The magnetization curve of the spin-(3/2, ½) Heisenberg cross-coupled ladder

Each cell n ∈ ℤ has spins aₙ and bₙ of lengths 3/2 and ½ (ħ = 1), and

H = H₀ − h Sᶻ_total, with H₀ = Σₙ [aₙ·aₙ₊₁ + bₙ·bₙ₊₁ + 2 aₙ·bₙ + 1.5 (aₙ·bₙ₊₁ + bₙ·aₙ₊₁)].

Bound M, the ground state's Sᶻ per cell, for h ≥ 0.

Bounds on energies, M and h are rounded outwards (lower ones down, upper ones up). Widths come from the printed bounds.

Let e(h) be the ground-state energy per cell. At h = 6, the translates of

K = a₂·a₃ − 0.2 b₁·b₂ + 1.2 b₂·b₃ + 1.2 a₂·b₂ + 0.8 a₃·b₃ + 1.5 a₂·b₃ + 0.8 b₁·a₂ + 0.7 b₂·a₃ − 4 aᶻ₂ − 2 aᶻ₃ − 1.1 bᶻ₁ − 2.1 bᶻ₂ − 2.8 bᶻ₃

add up to H. The lowest sectors of K begin at −7.769 for total Sᶻ = ½ (26 states), −8.322 for 3/2 (20), −8.334 for 5/2 (12) and −7.703 for 7/2 (5). So e(6) ≥ −8.334.

Below, L ≤ e comes in the same way from clusters of up to seven spins, with the best added operator that cancels between translates. These are separate certificates, which are not printed, and L(6) = −8.195 improves on the bound from K. A matrix-product state with ⟨H₀⟩ ≤ ε and magnetization m (both rounded safely) gives e ≤ U = ε − hm, rounded up. Reversing all spins shows that M ≥ 0 for h > 0. A ground state at h is a trial state at h′, so (h′ − h)M ≤ U(h) − L(h′), and the best h′ on each side gives the last column. A cluster certificate proves M = 2 for h > 10.001.

h | ε | m | U | L | proved M
0 | −4.2259 | 0 | −4.2259 | −4.501 | within ±0.30
1 | −4.12 | 0.192 | −4.312 | −4.536 | 0 to 0.51
2 | −3.7064 | 0.4641 | −4.6346 | −4.817 | 0.09 to 0.74
3 | −2.9589 | 0.7634 | −5.2491 | −5.374 | 0.43 to 0.97
4 | −2.1693 | 1 | −6.1693 | −6.211 | 0.79 to 1.02
5 | −2.1693 | 1 | −7.1693 | −7.199 | 0.958 to 1.026
6 | −2.1693 | 1 | −8.1693 | −8.195 | 0.97 to 1.11
7 | −0.8773 | 1.1921 | −9.222 | −9.279 | 1.02 to 1.34
8 | 0.8307 | 1.4194 | −10.5245 | −10.559 | 1.24 to 1.54
9 | 2.2668 | 1.5889 | −12.0333 | −12.062 | 1.47 to 1.72
10 | 6.25001 | 2 | −13.74999 | −13.75001 | 1.68 to 2
11 | 6.25 | 2 | −15.75 | −15.75 | 2

The trial energy −2.1693 − h exceeds L(4) by at most 0.0417 and L(6) by at most 0.0257, so 1 − 0.0417/(h − 4) ≤ M ≤ 1 + 0.0257/(6 − h) in between. For 4.5 ≤ h ≤ 5.5, this keeps M within 0.91 to 1.06, where 1 is 1/2 of saturation. The trial state at h = 4 has, averaged over n, ⟨aᶻₙ⟩ = 1.364, ⟨bᶻₙ⟩ = −0.364, ⟨aₙ·aₙ₊₁⟩ = 2.099, ⟨bₙ·bₙ₊₁⟩ = 0.202, ⟨aₙ·bₙ⟩ = −0.963, ⟨aₙ·bₙ₊₁⟩ = −0.848 and ⟨bₙ·aₙ₊₁⟩ = −0.848.

At h = 5, the rows 4 and 6 give (−6.211 + 7.1693)/1 ≤ M ≤ (−7.1693 + 8.195)/1. That interval depends on the cluster (a run of sites in the order a₁, b₁, a₂, …) as follows. The row b₁…b₃ beats the −8.334 of K on the same cluster, because K has only simple weights and no other added operator.

best of up to three clusters of each length, by the sum of both L | L(4) | L(6) | M(5) | width, as a part of saturation | time
a₁…b₂ | −6.75001 | −8.75001 | 0.41 to 1.59 | 59% | 0.2 s
b₁…b₃ | −6.426 | −8.26 | 0.74 to 1.10 | 18% | 0.2 s
b₁…a₄ | −6.236 | −8.236 | 0.93 to 1.07 | 7.0% | 2 s
first table (up to 7 spins) | −6.211 | −8.195 | 0.958 to 1.026 | 3.4% | 7 s

The rounded table can't prove an exactly flat plateau, but it limits how wide one can be. A state of magnetization M has ⟨H₀⟩ ≥ L + hM for every row of the first table. To be a ground state it must lie at or below every trial energy, which is possible only between the fields listed here for chosen values of M.

M | ⟨H₀⟩ ≥ | lowest h | highest h
0 | −4.501 | 0 | (−3.7064 + 4.501)/0.4641 ≤ 1.72
1 | −2.195 | (−2.195 + 2.9589)/(1 − 0.7634) ≥ 3.22 | (−0.8773 + 2.195)/(1.1921 − 1) ≤ 6.86